Temple and Schur bounds for Mn₃ as a triangle

Site 1 is Mn²⁺ (s = 5/2); sites 2, 3 are Mn³⁺ (s = 2). H = Σ J Sᵢ·Sⱼ over 3 bonds (model values, cm⁻¹):
J = 12 on 2–3
J = 5 on 1–2
J = 3 on 1–3
Bound E(S), the lowest energy of total spin S, and find the ground state's spin.

Bounds are rounded outwards (lower ones down, upper ones up), and the terms of Schur's sum are rounded up. Errors and differences come from the printed numbers.

With S(…) summing spins, H is H₀ = 12 S₂·S₃ + 3 S₁·S(2,3) plus V = 2 S₁·S₂. If S(2,3) has spin a, H₀ has Kambe's levels ε = 4.5 a(a+1) + 1.5 S(S+1) − 85.125. Also 2 S₁·S₂ ≥ −2×2×(5/2 + 1) = −14.

By Weyl, a sector's nth level is at least its nth ε − 14; ρ is this bound for n = 2. Its first Kambe state has ⟨H⟩ = η ≥ E, where each bond of V adds J × projection factors × the dot product of the groups it joins. V's squared elements w to other states follow from 6j symbols, and only nonzero ones are listed. Temple gives E ≥ η − Σw/(ρ − η) if η < ρ. The Schur complement gives E ≥ L if L < ρ and Σ w/(ε − 14 − L) ≤ η − L.

S = 3/2, 4 multiplets: a = 1 at ε = −70.5, 2 at −52.5, 3 at −25.5, 4 at 10.5.
  η = −70.5 + 2×(1/2)×(−7/2) = −74, and ρ = −66.5.
  To a = 2 at −52.5: w = 2²×441/80 = 22.05
  Temple: E ≥ −74 − 22.05/7.5 ≥ −76.94.
  Schur: L = −76.26 works, as 22.05/9.76 ≤ 2.26 ≤ 2.26.

S = 5/2, 5 multiplets: a = 0 at ε = −72, 1 at −63, 2 at −45, 3 at −18, …
  η = −72 + 0 = −72, and ρ = −77.
  To a = 1 at −63: w = 2²×35/2 = 70
  Temple fails, as η ≥ ρ.
  Schur: L = −83.24 works, as 70/6.24 ≤ 11.218 ≤ 11.24.

Diagonalization certifies −75.30117 ≤ E(3/2) ≤ −75.30116. Errors from that upper end, relative to η − E ≈ −74 + 75.30116 = 1.30116, with Schur and Ritz keeping the lowest Kambe states exactly:
  Weyl: ≥ −84.5 (707%)
  Temple: ≥ −76.94 (126%)
  1 state: ≥ −76.26 (74%), ≤ −74 (100%)
  2 states: ≥ −75.3051 (0.30%), ≤ −75.276 (1.9%)
  3 states: ≥ −75.30117 (<0.01%), ≤ −75.30112 (<0.01%)

For other spins Weyl gives E(1/2) ≥ −71 from a = 2, E(7/2) ≥ −66.5 from a = 1, E(9/2) ≥ −35 from a = 2, and no less for the rest. That leaves S = 3/2 and 5/2 open. With every sector diagonalized, E(5/2) ≤ −77.736 and any other spin has E ≥ −75.30117, so 5/2 is lowest, by at least 2.43483 cm⁻¹.